Classical spins with pseudo-dipolar and Dzyaloshinskii–Moriya terms on the diamond lattice, with J₁, P₁, D₁ and J₂

The infinite diamond lattice has sites (0,0,0), (1,1,1), repeated with periods (2,2,0), (2,0,2) and (0,2,2), with metric R² = x² + y² + z². Each site has a classical unit vector S in three dimensions, and each pair of class 1 has the energy J₁ S·S′ + P₁(n·S)(n·S′) + D₁ n·(S×S′) and each pair of class 2 has the energy J₂ S·S′. For the separation (x, y, z) from S to S′, n is the shortest integer vector along it.

class | R² | example | pairs per site
1 | 3 | (0,0,0) to (1,1,1) | 2
2 | 8 | (0,0,0) to (2,2,0) | 6

Bound the ground-state energy per site, E₀, for (J₁, P₁, D₁, J₂) = (1, 1, −1, −1), (−3, −2, −6, 2), (5, 3, −6, 3) and (6, −3, 6, −2).

Decimal bounds are rounded outwards (lower ones down, upper ones up). Gaps come from the printed bounds.

The Luttinger–Tisza method relaxes |S| = 1 on every site to ⟨|S|²⟩ = 1 on average. The energy is then a quadratic form in Fourier modes, so E₀ ≥ min λ(k), where λ is the lowest eigenvalue of Λ = ½ Σ M e^(ik·r), summed over the separations r from one sublattice to another, with M the matrix of a bond S·MS′. Here k·r = ux + vy + wz, and the sublattices are those of (0,0,0) and (1,1,1). The nonzero upper entries are
Λ(1x,1x) = Λ(1y,1y) = Λ(1z,1z) = Λ(2x,2x) = Λ(2y,2y) = Λ(2z,2z) = 2J₂(cos 2u cos 2v + cos 2u cos 2w + cos 2v cos 2w)
Λ(1x,2x) = Λ(1y,2y) = Λ(1z,2z) = 2J₁(cos u cos v cos w − i sin u sin v sin w) + 2P₁(cos u cos v cos w − i sin u sin v sin w)
Λ(1x,2y) = 2P₁(i cos u cos v sin w − sin u sin v cos w) + 2D₁(i cos u cos v sin w − sin u sin v cos w)
Λ(1x,2z) = 2P₁(i cos u sin v cos w − sin u cos v sin w) − 2D₁(i cos u sin v cos w − sin u cos v sin w)
Λ(1y,2x) = 2P₁(i cos u cos v sin w − sin u sin v cos w) − 2D₁(i cos u cos v sin w − sin u sin v cos w)
Λ(1y,2z) = −2P₁(cos u sin v sin w − i sin u cos v cos w) − 2D₁(cos u sin v sin w − i sin u cos v cos w)
Λ(1z,2x) = 2P₁(i cos u sin v cos w − sin u cos v sin w) + 2D₁(i cos u sin v cos w − sin u cos v sin w)
Λ(1z,2y) = −2P₁(cos u sin v sin w − i sin u cos v cos w) + 2D₁(cos u sin v sin w − i sin u cos v cos w)

Symmetric points of the zone, with some exact eigenvalues, are:
k₁ = (0°, 0°, 0°): 6J₂ − 2J₁ − 2P₁ (×3), 2J₁ + 2P₁ + 6J₂ (×3)
k₂ = (90°, 0°, 0°): −2P₁ − 2D₁ − 2J₂, 2P₁ − 2D₁ − 2J₂, −2J₂ (×2), 2D₁ − 2P₁ − 2J₂, 2P₁ + 2D₁ − 2J₂
k₃ = (90°, 45°, 0°)
k₄ = (45°, 45°, 45°): J₁ − P₁, P₁ − J₁, and four more

For (1, 1, −1, −1), the largest singular value of M is 4 in class 1 and 1 in class 2, so term by term E₀ ≥ −2·4 − 6·1 = −14.
In floating point, λ = −10, −2, −0.8284, −3.4641 at the symmetric points. The least found is −10.1082, at k = (3.6°, 3.6°, 3.6°). A grid of N steps along each reciprocal period misses at most B(2π/N)²/8, where B sums bounds on Λ's second derivatives in those phases. With B = 27/2, the grids N = 8, 64, 8192 (refined only where needed, in interval arithmetic) have the least λ = −10, −10.1076, −10.10815, and so prove E₀ ≥ −11.05, −10.124, −10.1082, in 5 s.
Collinear spins with periods (2,2,0), (2,0,2), (0,2,2), pointing along [−1,0,0] at (0,0,0); [1,0,0] at (1,1,1), have energies per site, coupling by coupling, of (−2, −2, 0, −6) and E = −10. Coplanar spins at azimuth k·r + φ on the site at r (one φ for each sublattice), with k = (−3.6°, 3.6°, 3.6°), φ = (0°, 178.5°), all at polar angle 90° (as whenever none is given), turning right-handedly about (1,−1,−1) and averaged over a common phase, have energies (−1.9875, −1.9987, −0.2162, −5.9057) and E ≤ −10.1081. So −10.1082 ≤ E₀ ≤ −10.1081. Relative to the size of the upper bound, the gaps were 39% (terms) and 0.00099% (Luttinger–Tisza, all from the grid and rounding).

For (−3, −2, −6, 2), the largest singular value of M is √117 in class 1 and 2 in class 2, so term by term E₀ ≥ −2·√117 − 6·2 ≥ −33.64.
Here λ = 2, −20, −16.6491, −12.5300 at the symmetric points. The least found is −20, at k₂. With B = 297/8, the grids N = 8, 64, 8192 each have the least λ = −20, and so prove E₀ ≥ −22.9, −20.045, −20.0001, in 1 s.
Coplanar spins with periods (2,0,2), (2,0,−2), (0,4,0), pointing along [0,0,−1] at (0,0,0); [−1,0,0] at (1,1,1); [0,0,1] at (2,2,0); [1,0,0] at (3,3,1), have energies (0, −4, −12, −4) and E = −20. So −20.0001 ≤ E₀ ≤ −20. The gaps were 68% (terms) and 0.00050% (Luttinger–Tisza, all from the grid and rounding).

For (5, 3, −6, 3), the largest singular value of M is 14 in class 1 and 3 in class 2, so term by term E₀ ≥ −2·14 − 6·3 = −46.
Here λ = 2, −24, −19.4164, −15.1327 at the symmetric points. The least found is −24, at k₂. With B = 99/2, the grids N = 8, 64, 8192 each have the least λ = −24, and so prove E₀ ≥ −27.9, −24.060, −24.0001, in 2 s.
Coplanar spins with periods (2,0,2), (2,0,−2), (0,4,0), pointing along [−1,0,0] at (0,0,0); [0,0,1] at (1,1,1); [1,0,0] at (2,2,0); [0,0,−1] at (3,3,1), have energies (0, −6, −12, −6) and E = −24. So −24.0001 ≤ E₀ ≤ −24. The gaps were 92% (terms) and 0.00042% (Luttinger–Tisza, all from the grid and rounding).

For (6, −3, 6, −2), the largest singular value of M is 12 in class 1 and 2 in class 2, so term by term E₀ ≥ −2·12 − 6·2 = −36.
Here λ = −18, −14, −9.4164, −10.3923 at the symmetric points. The least found is −81/4, at k = (22°, 0°, 0°). With B = 279/8, the grids N = 8, 64, 8192 have the least λ = −20.2491, −20.2491, −20.2500, and so prove E₀ ≥ −23.0, −20.292, −20.2501, in 2 s. The eigenvector there is elliptical, with axis ratio 0.67 on the first sublattice.
Noncoplanar spins, optimized in the 8-site cell with periods (2,2,0), (2,−2,0), (0,0,8) (directions not listed), have energies (−10.99681, 5.01128, −1.51743, −10.54015) and E ≤ −18.0431. Coplanar spins with k = (18.3°, 0°, 0°), φ = (0°, 180°), turning right-handedly about (1,0,0) and averaged over a common phase, have energies (−11.39311, 5.69655, −3.76791, −10.42254) and E ≤ −19.8870. So −20.2501 ≤ E₀ ≤ −19.8870. The gaps were 81% (terms) and 1.8% (Luttinger–Tisza).